Bounds on the spin states of ions of spin 1/2 and 1 bridged by a radical ligand

The cluster has four orbitals and four electrons, with model parameters in eV:
- ion A: orbital d₁ at ε = −6.5; U = 8
- ligand L: orbital π at ε = −0.5; U = 3
- ion B: orbitals d₁ and d₂ at ε = −12.5; U = 8, J = 1
Each atom has Σ εᵢnᵢ + U Σ nᵢ↑nᵢ↓, plus Kanamori's (U − 5J/2)nᵢnⱼ − 2J Sᵢ·Sⱼ + J(c†ᵢ↑c†ᵢ↓cⱼ↓cⱼ↑ + h.c.) for each pair of its orbitals. The hopping −t Σσ (c†ᵢσ cⱼσ + h.c.) has t = 0.2 for A(d₁)–L(π) and B(d₁)–L(π); t = 0.1 for A(d₁)–B(d₁).

E(S) is this finite model's lowest energy with total spin S, measured from −27 eV, the rounded minimum without hopping. Which spin is lowest, and how much of the Hilbert space does a proof need?

Bounds are rounded outwards (lower ones down, upper ones up, after a tiny safety margin that can shift even round values). Unless stated otherwise, differences and percentages come from the printed numbers.

Write n(s) for an atom with n electrons and spin s. The atomic multiplets used below are
- A: 0(0) at 0; 1(1/2) at −6.5; 2(0) at −5
- L: 0(0) at 0; 1(1/2) at −0.5; 2(0) at 2
- B: 1(1/2) at −12.5; 2(1) at −20; 2(0) at −18; 3(1/2) at −18.5

Sort the states of spin S into classes by the multiplet on each atom. If a state's parts have lengths xₖ, then ⟨H⟩ ≥ Σ fₖxₖ² − 2Σ τₖₗxₖxₗ, where fₖ is class k's atomic energy and τₖₗ, for l < k, is the norm of the hopping between two classes. So this comparison matrix's lowest eigenvalue bounds E(S) from below. H also conserves the parity of the electron count in each of {A(d₁), L(π), B(d₁)} and B(d₂), so each parity sector can have its own matrix, and E(S) is at least the least of their bounds. Numerically a lowest state lies in (odd, odd) for S = 0, 1 and 2. There the matrix has eight classes for S = 0, eight classes for S = 1 and one class for S = 2.

class | A L B | f | τ to earlier rows, S = 0 | τ to earlier rows, S = 1 | τ to earlier rows, S = 2 | x² at the bound, S = 1 | true weight
1 | 1(1/2) 1(1/2) 2(1) | 0 | – | – | – | 0.963 | 0.971
2 | 1(1/2) 0(0) 3(1/2) | 2 | 0.245 to 1 | 0.245 to 1 | no such state | 0.015 | 0.011
3 | 1(1/2) 1(1/2) 2(0) | 2 | 0.141 to 2 | 0.141 to 2 | no such state | 0.0001 | 0.00007
4 | 2(0) 0(0) 2(1) | 2 | no such state | 0.283 to 1, 0.100 to 2 | no such state | 0.020 | 0.017
5 | 2(0) 0(0) 2(0) | 4 | 0.100 to 2, 0.283 to 3 | no such state | no such state | – | –
6 | 0(0) 1(1/2) 3(1/2) | 8 | 0.122 to 1, 0.200 to 2, 0.0707 to 3 | 0.122 to 1, 0.200 to 2, 0.0707 to 3 | no such state | 0.0004 | 0.00005
7 | 0(0) 2(0) 2(1) | 9 | no such state | 0.283 to 1, 0.200 to 6 | no such state | 0.001 | 0.0008
8 | 2(0) 1(1/2) 1(1/2) | 9 | 0.122 to 1, 0.0707 to 3, 0.200 to 5 | 0.122 to 1, 0.0707 to 3, 0.200 to 4 | no such state | 0.0003 | <10⁻⁵
9 | 1(1/2) 2(0) 1(1/2) | 10 | 0.245 to 1, 0.141 to 3, 0.200 to 8 | 0.245 to 1, 0.141 to 3, 0.100 to 7, 0.200 to 8 | no such state | 0.0006 | 0.0004
10 | 0(0) 2(0) 2(0) | 11 | 0.283 to 3, 0.200 to 6, 0.100 to 9 | no such state | no such state | – | –

With their entries unrounded, the matrices' lowest eigenvalues are at least −0.0403, −0.0911 and −0.0001. Next, keep all states below a cut in f. Alone they give an upper bound. Keeping their coupling to the rest, whose own block is replaced by floors from its comparison matrix, gives a lower bound. For S = 1 the cuts keep 2, 7, 8, 13 and 15 of 15 states. The last row is a verified diagonalization, and the others took 0.1 s in all.

method | E(0) | E(1) | E(2)
classes by charge alone | ≥ −0.084 | ≥ −0.104 | ≥ −0.001
classes by multiplet | ≥ −0.041 | ≥ −0.092 | ≥ −0.001
classes by multiplet and parity | ≥ −0.041 | ≥ −0.092 | ≥ −0.001
cut at 1 eV | [−0.041, 0.001] | [−0.091, 0.001] | [−0.001, 0.001]
cut at 3 eV | [−0.039, −0.029] | [−0.069, −0.056] | [−0.001, 0.001]
cut at 6 eV | [−0.039, −0.029] | [−0.069, −0.056] | [−0.001, 0.001]
cut at 10 eV | [−0.039, −0.032] | [−0.069, −0.064] | [−0.001, 0.001]
cut at 16 eV | [−0.039, −0.038] | [−0.069, −0.068] | [−0.001, 0.001]
all states | [−0.0387, −0.0386] | [−0.0687, −0.0686] | [−0.0001, 0.0001]

For S = 1 the multiplet bound in the sector shown misses the last row's upper end by 0.0225 eV, or 33% of |E(1)|, which measures the gain from hopping. Making the true state's couplings between classes all negative accounts for 3% of the unrounded slack; that part is interference around loops of classes. The ground state is a triplet, and the singlet is 29.9 to 30.1 meV higher. Given its upper bound, the rows down to classes by multiplet already exclude the other spins shown.

With every hopping scaled, the bound by multiplet and parity and a numerical eigenvector give these brackets.

factor | E(0) | E(1) | E(2) | width/|E(1)|
0.25 | [−0.00249, −0.00246] | [−0.0057, −0.0042] | [−0.00001, 0.00001] | –
0.5 | [−0.00999, −0.00978] | [−0.0227, −0.0171] | [−0.00001, 0.00001] | 33%
1.5 | [−0.0910, −0.0856] | [−0.203, −0.152] | [−0.00001, 0.00001] | 34%
2 | [−0.163, −0.149] | [−0.353, −0.265] | [−0.00001, 0.00001] | 33%